A ground-state bootstrap for a spin-½ chain with XIZ, XYY, YZY and ZZX terms

Each site n ∈ ℤ has a spin ½, with Pauli matrices Xₙ, Yₙ, Zₙ, and

H = Σₙ [XₙZₙ₊₂ − 0.5 XₙYₙ₊₁Yₙ₊₂ + 0.25 YₙZₙ₊₁Yₙ₊₂ − ZₙZₙ₊₁Xₙ₊₂].

Without a trial state, bound ⟨YₙZₙ₊₁Yₙ₊₂⟩ and the energy per site, e, in every translation-invariant ground state.

Bounds are rounded outwards (lower ones down, upper ones up). Widths and percentages come from the printed bounds.

A ground state is stationary and no local operator A can lower its energy, so ⟨[H, A]⟩ = 0 and ⟨A†[H, A]⟩ ≥ 0. Here

[H, Xₙ] = 2i(Xₙ₋₂Yₙ + 0.5Xₙ₋₂Yₙ₋₁Zₙ − 0.25Yₙ₋₂Zₙ₋₁Zₙ + 0.5Xₙ₋₁ZₙYₙ₊₁ + 0.25Yₙ₋₁YₙYₙ₊₁ − Zₙ₋₁YₙXₙ₊₁ − YₙZₙ₊₁Xₙ₊₂ − 0.25ZₙZₙ₊₁Yₙ₊₂),
[H, Yₙ] = 2i(−Xₙ₋₂Xₙ + ZₙZₙ₊₂ − Zₙ₋₂Zₙ₋₁Zₙ − 0.25Yₙ₋₁XₙYₙ₊₁ + Zₙ₋₁XₙXₙ₊₁ + XₙZₙ₊₁Xₙ₊₂ − 0.5ZₙYₙ₊₁Yₙ₊₂),
[H, Zₙ] = 2i(−YₙZₙ₊₂ − 0.5Xₙ₋₂Yₙ₋₁Xₙ + 0.25Yₙ₋₂Zₙ₋₁Xₙ + Zₙ₋₂Zₙ₋₁Yₙ − 0.5Xₙ₋₁XₙYₙ₊₁ + 0.25XₙZₙ₊₁Yₙ₊₂ + 0.5YₙYₙ₊₁Yₙ₊₂).

A semidefinite program over locally translation-invariant density matrices on four spins gives only ⟨YₙZₙ₊₁Yₙ₊₂⟩ ≤ 1. Each line adds one equation, or the real part of one inequality, rescaled and with its strings translated to the origin. It was picked for its gain and brevity, from up to 12 violated ones tried at that step. Its value at the previous optimum and the program's new bound follow.
- A = Z₁Z₂: ⟨2X₁Z₃ − X₁Y₂Y₃ + Y₁Z₂Y₃ − 2Z₁Z₂X₃⟩ ≤ 0 (was 1.00), and now ⟨YₙZₙ₊₁Yₙ₊₂⟩ ≤ 0.761.
- A = Y₁ + iX₁X₂: ⟨8Z₁ − 16X₁Z₃ − 8X₁X₄ + 6X₁Y₂Y₃ − 7Y₁Z₂Y₃ + 20Z₁Z₂X₃⟩ ≥ 0 (was −2.41), and now ⟨YₙZₙ₊₁Yₙ₊₂⟩ ≤ 0.748.
- A = 2X₁Z₂ + Y₁Y₂: ⟨24X₁Z₃ + 8X₁X₄ + 8Z₁Z₄ − 16X₁Y₂Y₃ + 11Y₁Z₂Y₃ − 12Z₁Z₂X₃ − 4Z₁Y₃Y₄⟩ ≤ 0 (was 2.38), and now ⟨YₙZₙ₊₁Yₙ₊₂⟩ ≤ 0.742.
- A = X₁Y₂ − 3iZ₁Z₂: ⟨3Y₁Y₂ + 12Z₁X₂ − 90X₁Z₃ + 30X₁Y₂Y₃ − 38Y₁Z₂Y₃ + 12Z₁X₂Z₃ + 76Z₁Z₂X₃ + 12X₁X₃X₄ + 12Y₁Y₂Z₃X₄ − 3Y₁Z₂Z₃Y₄ − 12Z₁Z₂Z₃X₄⟩ ≥ 0 (was −10.54), and now ⟨YₙZₙ₊₁Yₙ₊₂⟩ ≤ 0.739.

Starting afresh from e ≤ 1.314:
- A = Z₁Y₂: ⟨12X₁Z₃ − 8X₁Y₂Y₃ + Y₁Z₂Y₃ − 16Z₁Z₂X₃⟩ ≤ 0 (was 19.20), and now e ≤ 0.307.
- A = X₁Y₂: ⟨6X₁Z₃ − 3X₁Y₂Y₃ + Y₁Z₂Y₃ − 2Z₁Z₂X₃⟩ ≤ 0 (was 3.65), and now e ≤ 0.156.
- A = X₁ − 3Z₁X₂: ⟨3Y₁Y₂ + 12Z₁X₂ − 70X₁Z₃ + 10X₁Y₂Y₃ − 30Y₁Z₂Y₃ − 12Z₁X₂Z₃ + 116Z₁Z₂X₃ − 12X₁X₃X₄ + 12Y₁Y₂Z₃X₄ + 3Y₁Z₂Z₃Y₄ + 12Z₁Z₂Z₃X₄⟩ ≥ 0 (was −43.41), and now e ≤ 0.128.
The short conditions tried left ⟨YₙZₙ₊₁Yₙ₊₂⟩ ≥ −1 almost or wholly unchanged.

The state may be averaged over complex conjugation and over the Pauli strings that commute with H, which settles many equations. With the remaining ones that fit the window (for single strings A within it), and the inequalities of all A on k adjacent spins, the bounds are as follows. Widths are those of e, relative to the estimate |e| ≈ 1.19342 from the trial state below.

spins | k | equations | ⟨YₙZₙ₊₁Yₙ₊₂⟩ | e | width / |e| | time
3 | 1 | 1 | −1 to 0.950 | −2.264 to 0.260 | 211% | 0.06 s
4 | 2 | 5 | −1.000 to 0.678 | −1.542 to 0.001 | 129% | 0.1 s
5 | 3 | 22 | −0.747 to 0.174 | −1.3361 to −0.540 | 67% | 2 s
6 | 3 | 92 | −0.627 to 0.128 | −1.299 to −0.544 | 63% | 26 s

A matrix-product state of bond dimension 32 has ⟨YₙZₙ₊₁Yₙ₊₂⟩ = −0.3539 and proves e ≤ −1.19342. On five spins:

conditions | ⟨YₙZₙ₊₁Yₙ₊₂⟩
equations only | −0.969 to 0.931
equations, k = 1 | −0.969 to 0.753
equations, k = 2 | −0.967 to 0.640
equations, k = 3 | −0.747 to 0.174
e ≤ −1.19342 only | −0.683 to −0.100
equations, k = 3, e ≤ −1.19342 | −0.677 to −0.129

The interval from commutators, of width 0.921, is 1.6 times wider than the one from the trial energy, of width 0.583. On five spins positivity alone gives e ≥ −1.3388, and commutators raise that to −1.3361, closing about 2% of its gap to −1.19342. Without a trial state, the best bounds are −0.627 ≤ ⟨YₙZₙ₊₁Yₙ₊₂⟩ ≤ 0.128 and −1.299 ≤ e ≤ −0.544. They come from the first table's row for six spins. The programs' certificates are not printed.